Onsager's bound for 100 ions in a round harmonic trap

100 classical point ions move in three dimensions: 50 of kind A (charge q = 1, stiffness s = 1) and 50 of kind B (charge q = 1, stiffness s = 8). A pair at distance r has the energy qq′/r, and the trap gives each particle qsρ²/2, where ρ is its distance from the centre. A charge 10 of the same sign is fixed at the centre. Enclose the lowest energy E₀.

Bounds are rounded outwards (lower ones down, upper ones up). Percentage gaps come from the printed bounds.

Onsager's idea is to smear each charge over a ball of radius a. By Newton's theorem that can only lower the repulsions, and it adds the self-energy 3q²/(5a). The result is a charged fluid, whose energy is convex in its density, so it can't lie below the fluid's equilibrium.

The fluid. A layer that encloses the charge y balances at ρ³ = y/s, and adds (3/2)(sy²)^(1/3) per unit charge, whose integral is 0.9(sy⁵)^(1/3). Stiffer kinds lie inside, with empty gaps between them.
kind | y | ρ | energy
B | 10 to 60 | 1.077 to 1.957 | 1571.680
A | 60 to 110 | 3.915 to 4.791 | 1445.199
The total is 3016.879.

Smearing also raises a particle's trap energy by (3/10)qsa². The two costs are least at a³ = q/s, when the ball has the fluid's density, and then total 0.9q²/a. The table uses the unrounded a.
kind | a | cost each | cost in all
A | 1 | 0.9 | 45.000
B | 0.5 | 1.8 | 90.000
Subtracting 135.000 gives E₀ ≥ 2881.87.

The best of 86 numerical descents gives 2881.87 ≤ E₀ ≤ 2888.80. Its particles lie at these ρ:
kind | fluid | crystal | 2a | median distance to the nearest particle of any kind
A | 3.91–4.79 | 50 at 4.33 | 2.00 | 2.18
B | 1.08–1.96 | 50 at 1.57–1.58 | 1.00 | 0.79

Overlapping balls account for 6.4% of the gap (uncertified, from unrounded values): 144 BB pairs within 1.00, the closest at 0.78. The rest is the smeared crystal's energy above the fluid's. Relative to the correlation energy, 128.1, by which the crystal undercuts the 3016.879 of the fluid, the gap is 5.4%. Other shapes, each at its best size, do no better:
smearing | lower bound | gap
hollow spheres | 2875.1 | 11%
Gaussian clouds | 2877.2 | 9.1%
balls of one radius, 0.606 | 2868.2 | 16%

By the virial theorem the trap holds a third of E₀, so in any ground state its energy is between 960.62 and 962.94.